Exact dimer ground states of a spin-½ chain with two dimers per cell

Each cell n ∈ ℤ has spins aₙ, bₙ, cₙ and dₙ of length ½ (ħ = 1), in that order. With Tₙ = aₙ + bₙ and Uₙ = cₙ + dₙ,

H = D + λV, D = Σₙ [0.5 Tₙ² + 0.5 Uₙ²], V = Σₙ [dₙ·Tₙ₊₁ + 2 aₙ₊₁·Uₙ + cₙ₊₁·Uₙ].

Singlets on these dimers have energy 0. Bracket the range −λ₋ ≤ λ ≤ λ₊ in which no state is lower.

Bounds are rounded outwards (lower ones down, upper ones up), but values after ≈ are rounded to the nearest. Percentages come from the printed bounds.

If C is a spin, or a sum of spins, outside a dimer of total spin T, and has length at most ℓ, then −r T²/2 ≤ C·T ≤ ℓ T²/2, with r = 1 for ℓ = ½ and ℓ + 1 otherwise, the triplet being the worst case. H ≥ 0 as long as each dimer's term in D pays for its terms in λV.

For λ > 0, the terms of V, grouped by dimer, obey dₙ₋₁·Tₙ ≥ −Tₙ²/2 and (aₙ₊₁ + cₙ₊₁)·Uₙ + aₙ₊₁·Uₙ ≥ −(2 + 1) Uₙ²/2, so λ₊ ≥ 1/3. H is also the sum of the translates of

0.5 T₂² + 0.5 U₁² + λ[d₁·T₂ + 2 a₂·U₁ + c₂·U₁],

which on c₁…c₂ first turns negative at |λ| = 0.4622 for total spin ½ and 0.7237 for 3/2 (and no sooner for any other), so λ₊ ≥ 0.462.

Any state with ⟨λV⟩ < 0 wins once |λ| > ⟨D⟩/|⟨V⟩|. Trial states that gained little or nothing are left out. As a product state that repeats every two cells, couple c₁ with c₂ to a singlet, so that ⟨c₁·c₂⟩ = −3/4; likewise d₁ with a₂; likewise d₂ with a₃; point b₁, b₂ up. Per cell this has ⟨D⟩ = 3/2 and ⟨V⟩ = −21/8, so λ₊ ≤ 4/7 ≈ 0.5714. The best state of a finite run, with singlets elsewhere, gives λ₊ ≤ 0.5294 on c₁…b₃ (total spin 1), 0.5186 on c₁…d₃ (1) and 0.5133 on c₁…b₄ (1). Matrix-product states of bond dimension χ give λ₊ ≤ 1.4271/2.7911 ≤ 0.5114 (χ = 4), 1.1140/2.2472 ≤ 0.4958 (χ = 8) and 1.0515/2.1284 ≤ 0.4941 (χ = 16). Sharing each term among its copies in a cluster, equally or optimally, gives these lower bounds on λ₊:

best cluster tried of each length | equal shares | optimized | short of 0.4941 by | time
c₁…c₂ | 0.462 | 0.462 | 6.5% | 0.02 s
b₁…c₂ | 0.462 | 0.462 | 6.5% | 0.03 s
c₁…a₃ | 0.425 | 0.462 | 6.5% | 0.03 s
c₁…b₃ | 0.438 | 0.464 | 6.1% | 0.05 s
c₁…c₃ | 0.462 | 0.479 | 3.1% | 0.08 s
b₁…c₃ | 0.462 | 0.479 | 3.1% | 0.2 s
c₁…a₄ | 0.452 | 0.479 | 3.1% | 0.8 s
c₁…b₄ | 0.457 | 0.480 | 2.9% | 4 s

So 0.48 ≤ λ₊ ≤ 0.4941. The lower bound comes from the row c₁…b₄, and the upper from the state with χ = 16, by separate certificates that are not printed.

For λ < 0, the terms of −V, grouped by dimer, obey −dₙ₋₁·Tₙ ≥ −(1/2) Tₙ²/2 and −(aₙ₊₁ + cₙ₊₁)·Uₙ − aₙ₊₁·Uₙ ≥ −(1 + 1/2) Uₙ²/2, so λ₋ ≥ 2/3. H is also the sum of the translates of

0.5 T₂² + 0.5 U₁² + λ[d₁·T₂ + 2 a₂·U₁ + c₂·U₁],

which on c₁…c₂ first turns negative at |λ| = 2.4898 for total spin ½, 0.8527 for 3/2 and 1.0000 for 5/2, so λ₋ ≥ 0.852.

As a product state that repeats every cell, couple c₁ + a₂ (spin 1) with b₂ to total spin ½, pointing up, so that, for example, ⟨c₁·b₂⟩ = −1/2, ⟨cᶻ₁⟩ = 1/3 and ⟨bᶻ₂⟩ = −1/6; point d₁ up. Per cell this has ⟨D⟩ = 7/6 and ⟨V⟩ = 43/36, so λ₋ ≤ 42/43 ≈ 0.9767. Finite runs give λ₋ ≤ 0.9358 on c₁…b₃ (total spin 1), 0.9073 on c₁…d₃ (1) and 0.8975 on c₁…b₄ (1). Matrix-product states give λ₋ ≤ 1.2997/1.4741 ≤ 0.8817 (χ = 4), 1.2301/1.4041 ≤ 0.8761 (χ = 8) and 0.9990/1.1432 ≤ 0.8739 (χ = 16). Clusters give these lower bounds on λ₋:

best cluster tried of each length | equal shares | optimized | short of 0.8739 by | time
c₁…c₂ | 0.852 | 0.852 | 2.5% | 0.02 s
b₁…c₂ | 0.852 | 0.852 | 2.5% | 0.02 s
c₁…a₃ | 0.754 | 0.852 | 2.5% | 0.03 s
c₁…b₃ | 0.7299 | 0.857 | 1.9% | 0.04 s
c₁…c₃ | 0.852 | 0.8619 | 1.4% | 0.07 s
b₁…c₃ | 0.852 | 0.8619 | 1.4% | 0.2 s
c₁…a₄ | 0.811 | 0.8619 | 1.4% | 0.5 s
c₁…b₄ | 0.776 | 0.8639 | 1.1% | 3 s

So 0.8639 ≤ λ₋ ≤ 0.8739. The lower bound comes from the row c₁…b₄, and the upper from the state with χ = 16, by separate certificates that are not printed.